Building the Kantorovich potential of three atoms on 10 sites of a Lieb lattice

A finite lattice model has three atoms, at most one per site. The sites are A (3,0), B (1,1), C (3,1), D (0,2), E (1,2), F (2,2), G (4,2), H (1,3), J (3,3), K (3,4):

        A
    B   C
  D E F   G
    H   J
        K

The soft-core pair energy 200/(1 + r⁶/64) is rounded to w = 197, 178, 100, 68, 22, 16, 12, 6, 3 at squared distances r² = 1, 2, 4, 5, 8, 9, 10, 13, 16. The mean occupations are ρ = A 0.15, B 0.25, C 0.2, D 0.4, E 0.35, F 0.3, G 0.2, H 0.45, J 0.3, K 0.4. A plan is a mixture of configurations (lists of occupied sites) with these means, and V is the least mean repulsion of any plan. No quantum state with these occupations has less.

The pair energies are
   B   C   D   E   F   G   H   J   K
A 68 197   6  22  68  68   6  16   3
B    100 178 197 178  12 100  22   6
C         12  68 178 178  22 100  16
D            197 100   3 178  12   6
E                197  16 197  68  22
F                    100 178 178  68
G                         12 178  68
H                            100  68
J                                197

Given any potential u on the sites, call a configuration's repulsion minus its sum of u its net energy. If c is the lowest of the 120 net energies, averaging gives V ≥ c + Σ u_i ρ_i. Start from the Hartree potential Σ_{j≠i} w_ij ρ_j, rounded: u = A 109, B 280, C 218, D 233, E 325, F 380, G 172, H 283, J 269, K 139. The lowest is BGH, with c = 124 − 280 − 172 − 283 = −611, so V ≥ −611 + 748.95 = 137.95.

If every lowest configuration has at most k atoms in a set S, but ρ(S) > k, raising u on S by δ gains δ(ρ(S) − k), until a fuller configuration ties. Each step scans many sets for an S with a large gain. It lists the configurations that are lowest, then one that ties with them soonest and its present net energy. A site written twice counts double, and is raised by 2δ.
1. S = DEHK has ρ = 1.6 but gets 1 from BGH. DFK has 2 there, at 174 − 233 − 380 − 139 = −578, so δ = 33. Now u = (109, 280, 218, 266, 358, 380, 172, 316, 269, 172), c = −644, V ≥ 157.75.
2. S = ADEH has ρ = 1.35 but gets 1 from BGH, DFK. AEJ has 2 there, at 106 − 109 − 358 − 269 = −630, so δ = 14. Now u = (123, 280, 218, 280, 372, 380, 172, 330, 269, 172), c = −658, V ≥ 162.65.
3. S = ACDH has ρ = 1.2 but gets 1 from AEJ, BGH, DFK. CDJ has 2 there, at 124 − 218 − 280 − 269 = −643, so δ = 15. Now u = (138, 280, 233, 295, 372, 380, 172, 345, 269, 172), c = −673, V ≥ 165.65.
4. S = DEH has ρ = 1.2 but gets 1 from AEJ, BGH, CDJ, DFK. EGH has 2 there, at 225 − 372 − 172 − 345 = −664, so δ = 9. Now u = (138, 280, 233, 304, 381, 380, 172, 354, 269, 172), c = −682, V ≥ 167.45.
5. S = BCEFHJK has ρ = 2.25 but gets 2 from AEJ, BGH, CDJ, DFK, EGH. BHJ has 3 there, at 222 − 280 − 354 − 269 = −681, so δ = 1. Now u = (138, 281, 234, 304, 382, 381, 172, 355, 270, 173), c = −684, V ≥ 167.7.
6. S = AACDGHHJKK has ρ = 3.1 but gets 3 from AEJ, BGH, BHJ, CDJ, CEH, DFK, EGH. CDH has 4 there, at 212 − 234 − 304 − 355 = −681, so δ = 3. Now u = (144, 281, 237, 307, 382, 381, 175, 361, 273, 179), c = −693, V ≥ 168.
7. S = ACGHJKK has ρ = 2.1 but gets 2 from AEJ, BGH, BHJ, CDH, CDJ, CEH, DFK, EGH. CEK has 3 there, at 106 − 237 − 382 − 179 = −692, so δ = 1. Now u = (145, 281, 238, 307, 382, 381, 176, 362, 274, 181), c = −695, V ≥ 168.1.

The lowest configurations can now be mixed into ρ, and such a plan attains the bound:
probability | configuration | repulsion | sum of u
0.3 | DFK | 100 + 6 + 68 = 174 | 869
0.15 | AEJ | 22 + 16 + 68 = 106 | 801
0.15 | BHJ | 100 + 22 + 100 = 222 | 917
0.1 | BGH | 12 + 100 + 12 = 124 | 819
0.1 | CDH | 12 + 22 + 178 = 212 | 907
0.1 | CEK | 68 + 16 + 22 = 106 | 801
0.1 | EGH | 16 + 197 + 12 = 225 | 920
Hence V = 0.3·174 + 0.15·106 + 0.15·222 + 0.1·124 + 0.1·212 + 0.1·106 + 0.1·225 = 168.1, which is 206.65 below the mean field, Σ_{i<j} w_ij ρ_i ρ_j = 374.75. Relative to that 206.65, the gap was 15% initially, 2.6% after step 2, 0.31% after step 4 and 0.048% after step 6.